Bounds along a uniform stretch of two electrons on charges 5/4 and 1

Two electrons move in the continuum around fixed point charges: X(1) and X(2) are a distance R apart. In atomic units Ĥ = h₁ + h₂ + 1/r₁₂ + 1.25/R, with h = −∇²/2 − (5/4)/r_X(1) − 1/r_X(2), and the last term of Ĥ is the Coulomb energy among the centres. The point group is C∞v, of whose rotations about the z axis only multiples of 45° are used to sort the states. Enclose the lowest singlet and triplet at R = 1, 2 and 4, and the two-electron levels between those sizes.

Bounds are rounded outwards (lower ones down, upper ones up). Gaps come from the printed numbers.

Certified lower bounds on the lowest few levels of h are:

R | 1σ | 2σ | 1π | 3σ
1 | −1.7755 | −0.7315 | −0.5938 | −0.5251
2 | −1.3472 | −0.8509 | −0.5299 | −0.4453
4 | −1.0388 | −0.8053 | −0.4282 | −0.3764

The electrons' repulsion is positive, so filling those levels gives a lower bound, called bare. Bazley's bound restores part of the repulsion, by the Cauchy–Schwarz inequality 1/r₁₂ ≥ (Q r₁₂ Q)⁻¹ on a set Q of orbital pairs. Correlated Gaussians give the upper bound. If that lies below Bazley's bound ρ on the next level of the same symmetry (or a later one, if several are treated together), their residual, weighted by the inverse kinetic energy, gives a third lower bound (Temple and Lehmann). The lowest singlet has no node and so is totally symmetric, while for other spins the lower bounds are taken over every symmetry and Gaussians are tried in the likeliest. The leading configurations' weights are uncertified. These first tables omit the Coulomb energy among the centres, and give in brackets the gap to the upper bound as a share of the trial function's mean electron repulsion W.

R | lowest singlet found | W | bare | Bazley | ρ | best enclosure
1 | ¹Σ⁺ (1σ)² 93%, 1σ 3σ 3% | 0.755 | −3.5510 | −2.7271 (4.6%) | −1.989 | [−2.69240301, −2.69240088] (0.00028%)
2 | ¹Σ⁺ (1σ)² 90%, 1σ 3σ 3% | 0.538 | −2.6944 | −2.0844 (3.9%) | −1.626 | [−2.06315725, −2.06315239] (0.00090%)
4 | ¹Σ⁺ 1σ 2σ 70%, (1σ)² 25% | 0.277 | −2.0776 | −1.6142 (1.6%) | −1.424 | [−1.60967138, −1.60966448] (0.0025%)

R | lowest triplet found | W | bare | Bazley | ρ | best enclosure
1 | ³Σ⁺ 1σ 2σ 87%, 1σ 4σ 11% | 0.392 | −2.5070 | −2.0566 (0.95%) | −1.998 | [−2.053142, −2.052877] (0.068%)
2 | ³Σ⁺ 1σ 2σ 96% | 0.380 | −2.1981 | −1.7986 (1.5%) | −1.539 | [−1.7930511, −1.7930373] (0.0036%)
4 | ³Σ⁺ 1σ 2σ 98% | 0.245 | −1.8441 | −1.5911 (0.92%) | −1.2 | [−1.58884980, −1.58884769] (0.00086%)

R | triplet − singlet with Bazley's bounds | with the best
1 | [0.63580088, 0.674223] | [0.63925888, 0.63952601]
2 | [0.26455239, 0.2913627] | [0.27010129, 0.27011995]
4 | [0.01856448, 0.02535231] | [0.02081468, 0.02082369]

Scaling lengths by R turns R²Ĥ into a kinetic energy plus R times a fixed potential, so for the total energy R²E is concave. At each size a, adding the centres' unrounded energy gives totals L ≤ E ≤ U. Chords of a²L bound R²E from below, and the trial function, of kinetic energy T, gives the tangent a²T + a(U − T)R from above. U is raised by 0.0001, which covers the rounding of T for R ≥ a/2.

a | singlet [L, U] | T | a²L | tangent | halfway to the next size
1 | [−1.4425, −1.4423] | 1.7866 | −1.4425 | 1.7866 − 3.2289R | E(1.5) ∈ [−1.60, −1.37]
2 | [−1.4382, −1.4380] | 1.2160 | −5.7528 | 4.8640 − 5.3080R | E(3) ∈ [−1.48, −1.22]
4 | [−1.2972, −1.2970] | 1.2010 | −20.7552 | 19.2160 − 9.9920R | —

a | triplet [L, U] | T | a²L | tangent | halfway to the next size
1 | [−0.8032, −0.8027] | 1.5898 | −0.8032 | 1.5898 − 2.3925R | E(1.5) ∈ [−1.22, −0.89]
2 | [−1.1681, −1.1679] | 1.4899 | −4.6724 | 5.9596 − 5.3156R | E(3) ∈ [−1.40, −1.11]
4 | [−1.2764, −1.2762] | 1.3111 | −20.4224 | 20.9776 − 10.3492R | —